Onsager's bound for 8 ions in a round harmonic trap

8 classical point ions move in three dimensions, each of charge q = 1. A pair at distance r has the energy qq′/r, and the trap gives each particle ρ²/2, where ρ is its distance from the centre. Enclose the lowest energy E₀.

Bounds are rounded outwards (lower ones down, upper ones up) after allowing for numerical error, which can move even a round value. Gaps come from the printed bounds.

Onsager's idea is to smear each charge over a ball of radius a. By Newton's theorem that can only lower the repulsions, and it adds the self-energy 3q²/(5a). The result is a charged fluid, whose energy is convex in its density, so it can't lie below the fluid's equilibrium.

The fluid. A layer that encloses the charge y balances at ρ³ = y, and adds (3/2)(y²)^(1/3) per unit charge, whose integral is 0.9(y⁵)^(1/3). Here y runs from 0 to 8, so ρ runs from 0 to 2 and the energy is 28.800.

Smearing also raises a particle's trap energy by (3/10)qa². The two costs are least at a³ = q, when the ball has the fluid's density, and then total 0.9q²/a. So a = 1, and with the unrounded a each particle costs 0.9. Subtracting 7.200 gives E₀ ≥ 21.599.

The best of 300 numerical descents gives 21.599 ≤ E₀ ≤ 21.865. Its particles lie at these ρ:
fluid | crystal | 2a | median distance to the nearest particle
0.00–2.00 | 8 at 1.35 | 2.00 | 1.58

Overlapping balls account for 10.7% of the gap (uncertified, from unrounded values): 16 pairs within 2.00, the closest at 1.58. The rest is the smeared crystal's energy above the fluid's. Relative to the correlation energy, 6.935, by which the crystal undercuts the 28.800 of the fluid, the gap is 3.8%. Other shapes, each at its best size, do no better:
smearing | lower bound | gap
hollow spheres | 21.240 | 9.0%
Gaussian clouds | 21.355 | 7.4%

By the virial theorem the trap holds a third of E₀, so in any ground state its energy is between 7.199 and 7.289, and the root-mean-square ρ between 1.3415 and 1.3500.